Weighted Anderson clusters for a spin-½ Heisenberg strip with three sites and one pentagon per cell

Each cell n ∈ ℤ has spins aₙ, bₙ and cₙ of length ½ (ħ = 1), and

H = Σₙ [aₙ·cₙ + bₙ·aₙ₊₁ − 1.5 (aₙ·aₙ₊₁ + cₙ·bₙ₊₁)].

Bound the ground-state energy per cell, e, by sharing each coupling among its copies in a finite cluster, equally and then optimally.

Gaps and percentage ranges come from the printed, rounded bounds, and the ranges are rounded outwards (lower ends down, upper ends up).

If the translates of K add up to H, then e is at least K's lowest level. All bounds are verified and rounded outwards. On the consecutive sites a₁, b₁, c₁, a₂, b₂ (written a₁…b₂), equal shares give

K = a₁·c₁ + b₁·a₂ − (3/2) (a₁·a₂ + c₁·b₂).

The sectors of K begin at −1.872 for total spin ½ (5 multiplets), −1.191 for 3/2 (4) and −0.25 for 5/2 (1). So e ≥ −1.872.

On a₁…c₂, equal shares give

K = (1/2) (a₁·c₁ + a₂·c₂) + b₁·a₂ − (3/2) (a₁·a₂ + c₁·b₂).

The sectors of K begin at −1.579 for total spin 0 (5 multiplets), −1.672 for 1 (9), −1.238 for 2 (5) and −0.25 for 3 (1). So e ≥ −1.672.

The lowest multiplet has ⟨a₁·c₁⟩ = −0.49 and ⟨a₂·c₂⟩ = −0.31. To first order, moving part of a positive coupling to a copy with a higher mean raises the level. Optimizing and rounding gives

K = 0.35 a₁·c₁ + 0.65 a₂·c₂ + b₁·a₂ − 1.5 a₁·a₂ − 1.5 c₁·b₂.

The sectors of K begin at −1.525 for total spin 0, −1.658 for 1, −1.290 for 2 and −0.25 for 3. So e ≥ −1.658.

Matrix-product states of bond dimension χ give e ≤ −1.350 (χ = 2), −1.470 (χ = 4), −1.480 (χ = 8) and −1.481 (χ = 16 to 48). For 12 of the 27 clusters tried, picked by their results, the table has the lower bound with equal shares, that level's total spin, and the bound with optimized shares. A gap is the distance to −1.481 as a fraction of |e| ≈ 1.481.

cluster | spins | states | equal shares | total spin | gap | optimized | gap | time
a₁…b₂ | 5 | 32 | −1.872 | ½ | 26% | −1.872 | 26% | 0.01 s
a₁…c₂ | 6 | 64 | −1.672 | 1 | 13% | −1.658 | 12% | 0.02 s
b₁…b₃ | 7 | 128 | −1.623 | 3/2 | 9.6% | −1.603 | 8.2% | 0.05 s
b₁…c₃ | 8 | 256 | −1.551 | 2 | 4.7% | −1.543 | 4.2% | 0.1 s
a₁…c₃ | 9 | 512 | −1.585 | 3/2 | 7.0% | −1.542 | 4.1% | 0.1 s
b₁…b₄ | 10 | 1024 | −1.571 | 2 | 6.1% | −1.534 | 3.6% | 0.3 s
a₁…b₄ | 11 | 2048 | −1.589 | 3/2 | 7.3% | −1.533 | 3.5% | 0.6 s
b₁…c₄ | 11 | 2048 | −1.528 | 5/2 | 3.2% | −1.515 | 2.3% | 1 s
c₁…a₅ | 11 | 2048 | −1.589 | 3/2 | 7.3% | −1.533 | 3.5% | 0.7 s
a₁…c₄ | 12 | 4096 | −1.550 | 2 | 4.7% | −1.514 | 2.2% | 2 s
b₁…b₅ | 13 | 8192 | −1.543 | 5/2 | 4.2% | −1.512 | 2.1% | 4 s
b₁…c₅ | 14 | 16384 | −1.517 | 3 | 2.4% | −1.504 | 1.6% | 12 s

So −1.504 ≤ e ≤ −1.481. The lower bound comes from the row b₁…c₅, whose shares are listed below. Optimized, b₁…c₄ already beats the −1.517 of 14 spins with equal shares. The cluster c₁…a₅, which cuts a₁·c₁, b₁·a₂, a₁·a₂ on the left and a₅·c₅, a₅·a₆, c₄·b₅ on the right, leaves an optimized gap of 0.052, which is 1.5 times the 0.034 of b₁…c₄, which cuts a₁·c₁, a₁·a₂, c₀·b₁ on the left and b₄·a₅, a₄·a₅, c₄·b₅ on the right. On b₁…c₄ optimizing gains 0.013. With the rest kept equal, reweighting aₙ·cₙ and bₙ·aₙ₊₁ alone recovers over 99.9% of the unrounded gain; aₙ·aₙ₊₁ and cₙ·bₙ₊₁ alone, 12% (separate gains need not add up).

On b₁…c₅, the rounded shares below, listed from left to right, prove e ≥ −1.504. At the optimum, some state of the lowest level gives all copies of a term one mean. The means are uncertified.

term | copies' means at equal shares | new shares | common mean at the optimum | trial state
aₙ·cₙ | −0.41, −0.42, −0.39, −0.50 | 0.17, 0.35, 0.35, 0.13 | −0.428 | −0.422
bₙ·aₙ₊₁ | −0.50, −0.39, −0.42, −0.41 | 0.13, 0.35, 0.35, 0.17 | −0.428 | −0.422
aₙ·aₙ₊₁ | 0.20, 0.21, 0.20 | −0.43, −0.64, −0.43 | 0.204 | 0.200
cₙ·bₙ₊₁ | 0.24, 0.23, 0.23, 0.24 | −0.29, −0.46, −0.46, −0.29 | 0.228 | 0.225

The classical energy is −1.25, so fluctuations deepen it by 18.4 to 20.4%. Linear spin-wave theory gives −1.4359, above [−1.504, −1.481].

With coupling J on aₙ·aₙ₊₁ and cₙ·bₙ₊₁, the cluster a₁…c₂ has these rounded best shares. The upper bounds use χ ≤ 16.

J | equal-share bound | shares of aₙ·cₙ | e ≥ | e ≤
−0.375 | −1.241 | 0.1, 0.9 | −1.155 | −1.075
−0.75 | −1.362 | 0.25, 0.75 | −1.315 | −1.188
−2.25 | −2.017 | 0.4, 0.6 | −2.013 | −1.814
−3 | −2.374 | 0.46, 0.54 | −2.374 | −2.163